Casimir bounds for Mn₉ as a 9-site fragment of the simple cubic lattice

Sites 1, 2, 4, 8 are Mn⁴⁺ (s = 3/2); sites 3, 5, 6, 7, 9 are Mn³⁺ (s = 2). H = Σ J Sᵢ·Sⱼ over 11 bonds (model values, cm⁻¹):
J = 40 on 1–3, 2–3, 2–7, 3–4, 3–8, 4–9, 6–8, 7–8, 8–9
J = 20 on 1–6
J = 4 on 5–6
Bound E₀, the lowest of its 800,000 energies, by splitting H into solvable pieces.

Bounds are rounded outwards (lower ones down, upper ones up). Gaps, the slack and its shares come from the printed numbers.

If H is a sum of pieces, E₀ is at least the sum of their lowest eigenvalues. S(A) sums the spins on the sites A, so S(A)² = Σ s(s+1) + 2Σ Sᵢ·Sⱼ. Two such spins of sizes a and b, coupled to c (written a ⊗ b → c), have S(A)·S(B) = [c(c+1) − a(a+1) − b(b+1)]/2. Images are under (2 4)(7 9).

Minimizing each bond, E₀ ≥ −9×40×(3/2)×(2 + 1) − 20×(3/2)×(2 + 1) − 4×2×(2 + 1) = −1734. That would need S₈·S(3,6,7,9) = −4×4.5 = −18, below its minimum −13.5.

A star is a site with some of its neighbours. A linear program shares the couplings among stars:
  40 S₈·S(3,6,7,9) ≥ −40×(3/2)×(8 + 1) = −540
  20 S₁·S(3,6) ≥ −20×(3/2)×(4 + 1) = −150
  40 S₂·S(3,7) ≥ −40×(3/2)×(4 + 1) = −300; likewise S₄·S(3,9)
  20 S₁·S₃ ≥ −20×(3/2)×(2 + 1) = −90
  4 S₅·S₆ ≥ −4×2×(2 + 1) = −24
Pairs in several pieces get their full J: 2×20 = 40 on 1–3 (and pairs equivalent by symmetry). So E₀ ≥ −540 − 150 − 2×300 − 90 − 24 = −1404. Bicliques such as S(1,8)·S(3,6) gain nothing.

Any state's mean energy bounds E₀ from above. A collinear state with 3, 6, 7, 9 down satisfies every bond and gives −9×120 − 60 − 16 = −1156. In a coupled state Sᵢ acts as gᵢS(A) (projection theorem), with g = 1 at first. Joining A to B adds the energy K times the product S(A)·S(B), where K = Σ J gᵢgⱼ over the bonds between them:
  Align S(1,2,5,8) to 13/2: g = 3/13 for s = 3/2 and 4/13 for s = 2.
  Align S(3,6,9) to 6: g = 1/3.
  S(3,6,9) with S₄, 6 ⊗ 3/2 → 9/2: product (24.75 − 42 − 3.75)/2 = −10.5, K = 2×40×(1/3) = 80/3, energy −280; g scales by (42 − 10.5)/24.75 = 14/11 and −3/11.
  S(1,2,5,8) with S(3,4,6,9), 13/2 ⊗ 9/2 → 2: product (6 − 48.75 − 24.75)/2 = −33.75, K = 5×40×(3/13)×(14/33) + 20×(3/13)×(14/33) + 4×(4/13)×(14/33) = 728/33, energy −8190/11; g scales by (48.75 − 33.75)/6 = 5/2 and −3/2.
  S(1…6,8,9) with S₇, 2 ⊗ 2 → 0: product (0 − 6 − 6)/2 = −6, K = 2×40×(15/26) = 600/13, energy −3600/13.
So E₀ ≤ −280 − 8190/11 − 3600/13 < −1301.4, with S = 0.

method | certified E₀ | relative gap to −1342.4
11 bonds | ≥ −1734.0 | 29%
+ 31 stars | ≥ −1404.0 | 4.6%
+ 3 bicliques | ≥ −1404.0 | 4.6%
+ mixtures of S(A)², S(B)², S(A)·S(B) (0.3 s) | ≥ −1404.0 | 4.6%
SDP, ⟨O†O⟩ ≥ 0 for O linear in the spins (24 moments, <0.1 s) | ≥ −1826.5 | 36%
SDP, O quadratic (402 moments, 0.3 s) | ≥ −1344.8 | 0.18%
collinear | ≤ −1156.0 | 14%
coupled | ≤ −1301.4 | 3.1%
matrix-product state (60 multiplets kept, S = 0, 0.9 s) | ≤ −1342.4 | 0

Uncertified ⟨Sᵢ·Sⱼ⟩, averaged over images, in the matrix-product state (coupled state in brackets): −3.59 (−3.30) on 1–3, −3.56 (−3.30) on 1–6, −3.38 (−3.40) on 2–3, −3.86 (−3.48) on 2–7, −3.20 (−3.30) on 3–8, −4.84 (−4.41) on 5–6, −3.36 (−3.30) on 6–8, −3.34 (−3.38) on 7–8. The last split's slack, −1342.4 + 1404 = 61.6, divides among its pieces by how far their means in that state (from unrounded correlations) exceed their minima:
piece | mean | minimum | share with images
40 S₂·S(3,7) | −289.6 | −300 | 34%
20 S₁·S₃ | −71.7 | −90 | 30%
40 S₈·S(3,6,7,9) | −529.3 | −540 | 17%
20 S₁·S(3,6) | −142.9 | −150 | 12%
4 S₅·S₆ | −19.4 | −24 | 7%